Density-matrix bounds for nitrosoallene (C₃H₃NO) as it twists about C1–C3, (6e, 6o)

The model geometry is Cs, with these bond lengths in Å: C1–C2 1.29; C2–C3 1.32; C3–N 1.39; N–O 1.22; C1–H1, C1–H2 1.08; C3–H3 1.09. Angles: C1–C2–C3 180°, N–C3–C2 119°, O–N–C3 116°, H3–C3–C2 121°, H1–C1–C2 122°. Dihedrals: N–C3–C1–H1 −90°, O–N–C3–C2 180°, H3–C3–C1–H1 90°. From there the two halves turn rigidly about C1–C3, until the dihedral H1–C1–C3–N is θ = 0°, 20°, 40°, 55°, 70°, 80° and 90°. At each point H is the Coulomb Hamiltonian of 6 electrons in the 6 natural orbitals of a singlet CASSCF/6-31G solution, with 15 inner orbitals kept full. This finite model is defined by its integrals in double precision, and its lower bounds say nothing about the continuum.

Orbitals at 90° (main atomic weights):
1: π(C2–C3, C3–N); C3 2p 47%, C2 2p 28%
2: π(C1–C2); C1 2p 51%, C2 2p 48%
3: π(N–O); O 2p 53%, N 2p 26%
4: π*(N–O); N 2p 39%, O 2p 37%
5: π*(C1–C2); C1 2p 49%, C2 2p 48%
6: π*(C2–C3, C3–N); C3 2p 42%, C2 2p 34%

E(θ) is H's lowest singlet eigenvalue, in millihartree (mEh) from −244.382 hartree. The correlation energy will mean its depth below Φ, the closed-shell determinant of these orbitals with most weight in that state (or the lowest, where none has any). How do the lower bounds hold up along this path, and do MP2 or coupled cluster fall below them?

Energy bounds are rounded outwards (lower ones down, upper ones up), and MP2, CCSD and CCSD(T) energies towards E. The bounds' gaps, and the percentages that follow, come from the printed numbers.

⟨H⟩ is linear in the one- and two-electron density matrices (the moments), so its minimum under conditions that every state obeys is a lower bound, here certified in interval arithmetic. The minimizing moments are called the optimum. With annihilators a, occupations n = a†a and their total N, ⟨B†B⟩ ≥ 0 for any linear combination B of monomials aa (D), a†a† (Q) or a†a (G). For aaa (T1) or a†aa (T2), the three-electron terms cancel in ⟨B†B + BB†⟩ ≥ 0. The moments are spin-invariant, and obey the sum rules ⟨X(N − 6)⟩ = ⟨XS_z⟩ = 0 for X = 1 or a†a.

Full CI gives the trial state Ψ, which is numerically exact, so the gaps below are the lower bounds' own slack.
θ | natural occupations | weight of Φ | correlation energy | E ≤
0° | 1.92 1.85 1.00 1.00 0.15 0.08 | < 0.01 | 180 | −26.516
20° | 1.93 1.87 1.74 0.26 0.13 0.07 | 0.78 | 125 | −49.728
40° | 1.93 1.89 1.82 0.18 0.11 0.07 | 0.83 | 117 | −78.905
55° | 1.93 1.90 1.84 0.16 0.10 0.07 | 0.85 | 114 | −95.642
70° | 1.93 1.91 1.85 0.15 0.09 0.07 | 0.85 | 113 | −106.783
80° | 1.93 1.92 1.85 0.15 0.08 0.07 | 0.85 | 112 | −110.887
90° | 1.93 1.92 1.85 0.15 0.08 0.07 | 0.86 | 112 | −112.261
At 0°, Φ's low weight depends on the choice of orbitals: Ψ's leading configuration has two open shells, and mixing those gives a closed-shell determinant with at least half that configuration's weight.
At 0°, Φ is a poor reference. It may lie well above the Hartree–Fock determinant, which would make the relative gaps there look smaller.

Lower bounds, with each gap as a share of the correlation energy:
θ | DQ | DQG | DQG+T1 | DQG+T1+T2
0° | −607 (322%) | −35.81 (5.2%) | −28.420 (1.1%) | −26.710 (0.11%)
20° | −627 (462%) | −58.57 (7.1%) | −51.170 (1.2%) | −49.932 (0.16%)
40° | −637 (477%) | −85.39 (5.5%) | −79.781 (0.75%) | −79.014 (0.093%)
55° | −642 (479%) | −101.06 (4.8%) | −96.313 (0.59%) | −95.723 (0.071%)
70° | −645 (476%) | −111.56 (4.2%) | −107.374 (0.52%) | −106.852 (0.061%)
80° | −646 (478%) | −115.43 (4.1%) | −111.463 (0.51%) | −110.954 (0.060%)
90° | −646 (477%) | −116.71 (4.0%) | −112.834 (0.51%) | −112.328 (0.060%)
mean seconds | 0.04 | 0.08 | 0.2 | 1.0

Next is the DQG optimum, uncertified. An eigenvalue is the least value of a condition's mean square over B with coefficients of norm 1 (– if above −10⁻⁵).
θ | DQG gap | largest difference from Ψ's occupations | T1 eigenvalue | T2 eigenvalue | gap closed by T1
0° | 9.294 | 0.016 | −0.018 | −0.027 | 80%
20° | 8.842 | 0.037 | −0.015 | −0.023 | 84%
40° | 6.485 | 0.020 | −0.012 | −0.018 | 86%
55° | 5.418 | 0.012 | −0.011 | −0.015 | 88%
70° | 4.777 | 0.0074 | −0.0096 | −0.014 | 88%
80° | 4.543 | 0.0058 | −0.0093 | −0.014 | 87%
90° | 4.449 | 0.0053 | −0.0092 | −0.013 | 87%

At 0°, where the DQG gap is largest in mEh, Ψ has the leading weights |221100⟩ 0.847, |211110⟩ 0.043, |121101⟩ 0.031 (digits are occupations of that point's natural orbitals, in order). The DQG optimum violates T1, for example on orbitals 1 [π(C–C, C–N)], 2 [π(N–O)], 3 [nonbonding π], 5 [π*(N–O)] and 6 [π*(C–C, C–N)]. Take B₁ = a₅↑a₃↑a₂↑ and B₂ = a₆↑a₃↑a₁↑ (braces are anticommutators).
rounded mean of | Ψ | DQG
{B₁†, B₁} = n₂↑n₃↑n₅↑ + (1−n₂↑)(1−n₃↑)(1−n₅↑) = 1 − n₂↑ − n₃↑ − n₅↑ + n₂↑n₃↑ + n₂↑n₅↑ + n₃↑n₅↑ | 0.008 | 0.005
{B₂†, B₂} = n₁↑n₃↑n₆↑ + (1−n₁↑)(1−n₃↑)(1−n₆↑) | 0.010 | 0.001
{B₁†, B₂} = [n₃↑ + (1−n₃↑)]a†₂↑a†₅↑a₆↑a₁↑ = a†₂↑a†₅↑a₆↑a₁↑ | 0.008 | 0.009
In the last column the cross term's size exceeds the Cauchy–Schwarz limit √(0.005×0.001) = 0.002. For B = B₁ − B₂, ⟨B†B + BB†⟩ = 0.005 + 0.001 − 2×0.009 = −0.012, against 0.002 in Ψ. Alone, this 2×2 block gives E ≥ −35.55, closing 2.8% of the gap.

That optimum also violates T2, for example on orbitals 1 [π(C–C, C–N)], 2 [π(N–O)], 4 [on C2], 5 [π*(N–O)] and 6 [π*(C–C, C–N)]. Take B₁ = a†₄↓a₆↑a₁↑ and B₂ = a†₄↓a₅↑a₂↑.
rounded mean of | Ψ | DQG
{B₁†, B₁} = n₁↑(1−n₄↓)n₆↑ + (1−n₁↑)n₄↓(1−n₆↑) = n₄↓ − n₁↑n₄↓ + n₁↑n₆↑ − n₄↓n₆↑ | 0.008 | 0.005
{B₂†, B₂} = n₂↑(1−n₄↓)n₅↑ + (1−n₂↑)n₄↓(1−n₅↑) | 0.010 | 0.001
{B₁†, B₂} = [(1−n₄↓) + n₄↓]a†₁↑a†₆↑a₅↑a₂↑ = a†₁↑a†₆↑a₅↑a₂↑ | 0.008 | 0.009
In the last column the cross term's size exceeds the Cauchy–Schwarz limit √(0.005×0.001) = 0.002. For B = B₁ − B₂, ⟨B†B + BB†⟩ = 0.005 + 0.001 − 2×0.009 = −0.012, against 0.002 in Ψ. Alone, this 2×2 block gives E ≥ −35.61, closing 2.2% of the gap.

At 90°, Ψ has the leading weights |222000⟩ 0.855, |220200⟩ 0.052, |202020⟩ 0.036. The DQG optimum violates T2, for example on orbitals 1 [π(C2–C3, C3–N)], 3 [π(N–O)] and 6 [π*(C2–C3, C3–N)]. Take B₁ = a†₆↓a₆↑a₃↑ and B₂ = a†₁↓a₃↑a₁↑.
rounded mean of | Ψ | DQG
{B₁†, B₁} = n₃↑n₆↑(1−n₆↓) + (1−n₃↑)(1−n₆↑)n₆↓ = n₆↓ + n₃↑n₆↑ − n₃↑n₆↓ − n₆↑n₆↓ | 0.0105 | 0.0035
{B₂†, B₂} = n₁↑(1−n₁↓)n₃↑ + (1−n₁↑)n₁↓(1−n₃↑) | 0.0018 | −0.0003
{B₁†, B₂} = −[n₃↑ + (1−n₃↑)]a†₁↓a†₆↑a₆↓a₁↑ = −a†₁↓a†₆↑a₆↓a₁↑ | −0.0028 | −0.0041
The last column's −0.0003 for B₂ is already impossible, and the cross term makes it worse. For B = B₁ + B₂, ⟨B†B + BB†⟩ = 0.0035 − 0.0003 − 2×0.0041 = −0.0050, against 0.0067 in Ψ. Alone, this 2×2 block gives E ≥ −116.54, closing 3.8% of the gap.

That optimum also violates T1, for example on orbitals 1 [π(C2–C3, C3–N)], 3 [π(N–O)] and 6 [π*(C2–C3, C3–N)]. Take B₁ = a₆↑a₃↑a₁↓ and B₂ = a₆↓a₃↑a₁↑.
rounded mean of | Ψ | DQG
{B₁†, B₁} = n₁↓n₃↑n₆↑ + (1−n₁↓)(1−n₃↑)(1−n₆↑) = 1 − n₁↓ − n₃↑ − n₆↑ + n₁↓n₃↑ + n₁↓n₆↑ + n₃↑n₆↑ | 0.0101 | 0.0035
{B₂†, B₂} = n₁↑n₃↑n₆↓ + (1−n₁↑)(1−n₃↑)(1−n₆↓) | 0.0013 | −0.0002
{B₁†, B₂} = [n₃↑ + (1−n₃↑)]a†₁↓a†₆↑a₆↓a₁↑ = a†₁↓a†₆↑a₆↓a₁↑ | 0.0028 | 0.0041
The last column's −0.0002 for B₂ is already impossible, and the cross term makes it worse. For B = B₁ − B₂, ⟨B†B + BB†⟩ = 0.0035 − 0.0002 − 2×0.0041 = −0.0049, against 0.0058 in Ψ. Alone, this 2×2 block gives E ≥ −116.63, closing 1.8% of the gap.

MP2, CCSD (iterated from the CISD amplitudes) and CCSD(T) are floating-point values for the same H, on the restricted Hartree–Fock solution that Φ relaxes to. A value below a lower bound is marked with the first rung that shows it. A – means that the method was not run, the reference being too poor, or did not converge. A ? means that the printed bounds do not decide. Unmarked values lie above E.
θ | HOMO–LUMO gap (hartree) | MP2 | CCSD | CCSD(T)
0° | – | – | – | –
20° | 0.38 | 11.9 | −49.10 | −50.09 < DQG+T1+T2
40° | 0.44 | −24.1 | −78.44 | −78.940 ?
55° | 0.47 | −43.2 | −95.23 | −95.633
70° | 0.50 | −55.6 | −106.41 | −106.758
80° | 0.51 | −60.1 | −110.52 | −110.857
90° | 0.51 | −61.6 | −111.90 | −112.230
CCSD(T) is below this H's exact energy at 20°, by at least −49.932 − (−50.09) = 0.158 mEh (0.13% of the correlation energy).

One point's lower bound and another's upper bound enclose E(0°) − E(90°), which the trial energies put at 85.745.
conditions | at least | at most | width over that
DQG | −35.81 − (−112.261) = 76.451 | −26.516 − (−116.71) = 90.194 | 16%
DQG+T1 | −28.420 − (−112.261) = 83.841 | −26.516 − (−112.834) = 86.318 | 2.9%
DQG+T1+T2 | −26.710 − (−112.261) = 85.551 | −26.516 − (−112.328) = 85.812 | 0.30%
DQG+T1 proves that 90° is the lowest of these points in this orbital space, whereas DQG cannot rule out 80°.